The saturation field of a spin-(½, 3/2) Heisenberg strip with two sites, one triangle and one square per cell

Each cell n ∈ ℤ has spins aₙ and bₙ of lengths ½ and 3/2 (ħ = 1), and

H = H₀ − h Sᶻ_total, with H₀ = Σₙ [aₙ·bₙ + bₙ·aₙ₊₂ + aₙ·aₙ₊₁ + bₙ·bₙ₊₂].

Bracket h_sat, the least h at which the polarized state is a ground state.

Upper bounds are rounded up.

The polarized state has ⟨H₀⟩ = 2 × 3/4 + 1/4 + 9/4 = 4 per cell. A magnon (one spin lowered by a step) of momentum k costs an eigenvalue of h + T, where the Hermitian matrix T has

T_aa = −4 + cos k, T_bb = −4 + 3 cos 2k, T_ab = 0.5√3 (1 + e^(−2ik)).

With u = cos k, det(h + T) = h² + 6u²h + uh − 11h + 6u³ − 27u² − 7u + 28. This is h(h − 4) at k = 0 and h² − 6h + 2 at k = π. Over all k, the largest root in h occurs at cos k = 0. Below it a magnon lowers the energy, so h_sat ≥ h₁ = 7, where det(h + T) = 6u²(u + 2.5).

For each spin let ν = s − Sᶻ and β = S⁺/√(2s). Then, summing the quadratic form over sites, H = const + β†(h + T)β + V, with

V = Σₙ [ν(aₙ)ν(bₙ) + ν(bₙ)ν(aₙ₊₂) + ν(aₙ)ν(aₙ₊₁) + ν(bₙ)ν(bₙ₊₂) + (h − 4) ν(bₙ)(ν(bₙ) − 1)/3].

Every part is nonnegative at h₁, so h_sat = h₁ exactly.

For comparison, H is the sum of the translates of

K = (1/2) (a₂·b₂ + a₃·b₃) + b₁·a₃ + a₂·a₃ + b₁·b₃ − h[(1/2) (aᶻ₂ + aᶻ₃) + (1/3) (bᶻ₁ + bᶻ₂ + bᶻ₃)],

whose polarized state lies below all its states with 1, 2, 3 and 4 magnons beyond h ≈ 10.312, 8.841, 7.399 and 6.088 respectively (no larger number needs more than the highest of these), so h_sat ≤ 10.312. Adding to K the best terms that cancel between translates gives 7.00001.

With coupling g on bₙ·bₙ₊₂, the cluster b₁…a₄ confirms each h₁ as h_sat to 0.00001:

g | h₁ | reached at
−1 | 3 + √7 ≈ 5.6458 | k = π
0.25 | 3 + √7 ≈ 5.6458 | k = π
0.5 | 3 + √7 ≈ 5.6458 | k = π
1.5 | 10 | cos k = 0
2 | 13 | cos k = 0
3 | 19 | cos k = 0